Barta's bound for the XY model on a 20-site fragment of the body-centred cubic lattice

For 20 spins 1/2, H = Σ (SᵢˣSⱼˣ + SᵢʸSⱼʸ) over 38 bonds: 1–2, 2–3, 2–4, 2–5, 2–6, 3–8, 3–9, 4–9, 4–10, 5–8, 5–9, 5–11, 5–12, 6–9, 6–10, 6–12, 6–13, 7–10, 7–13, 8–14, 8–15, 9–15, 9–16, 10–16, 11–14, 11–15, 11–17, 12–15, 12–16, 12–17, 12–18, 13–16, 13–18, 15–19, 16–19, 17–19, 18–19, 19–20. Bound the lowest energy E with total Sᶻ = 0, and the step from E to the lowest energy with Sᶻ = 1.

Bounds are rounded outwards (lower ones down, upper ones up) unless marked “about”, and the stars' minima are rounded down. Errors and the step's range come from the printed bounds.

Rotating the sublattice {2,8…13,19} by π about z (Marshall) makes every exchange element −1/2, so E ≥ min Hψ/ψ for any ψ > 0 on the 184,756 configurations with 10 spins down. If a counts antiparallel bonds, ψ = 1 has Hψ/ψ = −0.5a. As a is at most 36 and averages 38×2×10×10/(20×19) = 20, −18 ≤ E ≤ −10.000.

Take ψ = tᵃ with t = 1.09. Exchanging an antiparallel bond's spins adds −½t^(the change in a) to the diagonal energy. The worst configuration at 14 of the 28 values of a:
a | configurations | down spins of the worst | Hψ/ψ
36 | 2 | {3…7,14…18} | −½(8t⁻⁴ + 4t⁻⁵ + 4t⁻⁶ + 12t⁻⁷ + 8t⁻⁹) ≥ −10.451
34 | 18 | {1,3,5,6,7,14…18} | −½(2t⁻² + 6t⁻⁴ + 6t⁻⁵ + 4t⁻⁶ + 12t⁻⁷ + 4t⁻⁹) ≥ −10.313
32 | 64 | {1,3,4,8…13,19} | −½(2t² + 1 + 2t⁻² + 4t⁻³ + 3t⁻⁴ + 8t⁻⁵ + 2t⁻⁶ + 6t⁻⁷ + 2t⁻⁸ + 2t⁻⁹) ≥ −10.937
30 | 260 | {1,3,4,5,10,12,13,14,15,19} | −½(6t⁻¹ + 6t⁻² + 8t⁻³ + 6t⁻⁴ + 4t⁻⁵) ≥ −11.792
28 | 840 | {1,3,5,9,10,13,14,15,17,19} | −½(4t + 4 + 2t⁻¹ + 2t⁻² + 8t⁻³ + 4t⁻⁴ + 4t⁻⁵) ≥ −11.745
26 | 2498 | {1,3,5,6,9,10,13,14,17,19} | −½(2t³ + 2t + 2 + 6t⁻¹ + 8t⁻² + 4t⁻³ + 2t⁻⁴) ≥ −11.757
24 | 7454 | {2,4,6,7,8,12,14,15,16,19} | −½(t³ + t² + 6t + 6 + 5t⁻¹ + t⁻² + 3t⁻³ + t⁻⁴) ≥ −11.739
22 | 19,484 | {1,4,5,7,9,12,14,15,16,19} | −½(2t⁵ + 2t³ + 5t + 7 + 3t⁻¹ + 3t⁻²) ≥ −11.698
20 | 29,050 | {2,3,6,8,10,13,14,16,17,19} | −½(7t³ + 3t² + 4t + 6) ≥ −11.495
18 | 21,264 | {1,3,7,8,9,10,15,16,17,19} | −½(2t⁴ + 8t³ + 4t² + 4t) ≥ −11.148
16 | 9050 | {2,3,5,6,7,11,12,13,17,18} | −½(3t⁵ + 3t⁴ + 5t³ + 3t² + 2t) ≥ −10.536
14 | 2136 | {1,2,5,6,7,11,12,13,17,18} | −½(6t⁵ + 4t⁴ + 2t³ + 2t²) ≥ −9.923
12 | 364 | {1…5,7,8,9,11,15} | −½(2t⁷ + 2t⁶ + 2t⁵ + 2t³ + 2t² + 2) ≥ −8.527
10 | 44 | {1,5,8,11,12,14,15,17,18,19} | −½(2t⁷ + 4t⁵ + 2t⁴ + 2t²) ≥ −7.505
The other values of a give at least −11.750, so E ≥ −11.792. Raising t worsens the row a = 22, and lowering it a = 30. Numerically, those values of a hold 15% and 0.87% of the true state's weight.

For comparison, a star of d bonds with Sᶻ = m has its lowest level at −Δ/4 − ½√((d+1)²/4 + (Δ² − 1)m²) if |m| ≤ (d − 1)/2, where Δ = 0 is the zz coupling. Its polarized states, at Δd/4, lie higher. H is the sum of the stars of 4, 5 and 6 bonds around {2,8…13,19}, with the minima −½√(2.5² − 1×0.5²), −6/4 and −½√(3.5² − 1×0.5²), so E ≥ −4×1.225 − 2×1.5 − 2×1.733 = −11.366.

The eigenvector certifies −10.57512 ≤ E ≤ −10.57511. Barta's and Rayleigh's bounds, each optimized, with parameters counted after symmetry and errors relative to that upper end:
  tᵃ (1 parameter, 0.3 s): −11.734 (11%) and −10.436 (1.3%)
  a factor per bond (10 parameters, 0.5 s): −11.458 (8.3%) and −10.492 (0.79%)
  + pairs at distance 2 (30 parameters, 2 s): −10.980 (3.8%) and −10.563 (0.11%)
  + all pairs (51 parameters, 4 s): −10.786 (2.0%) and −10.5727 (0.023%)
Rayleigh's best t is about 1.107, and at its unrounded value Barta's bound is about −11.9.

With 9 spins down, such functions give [−10.726, −10.4925]. So by them alone the step lies between −10.726 + 10.5727 = −0.1533 and −10.4925 + 10.786 = 0.2935, which doesn't even show its sign. That sector's eigenvector certifies [−10.49530, −10.49529], and the two eigenvectors narrow the difference to [0.07981, 0.07983].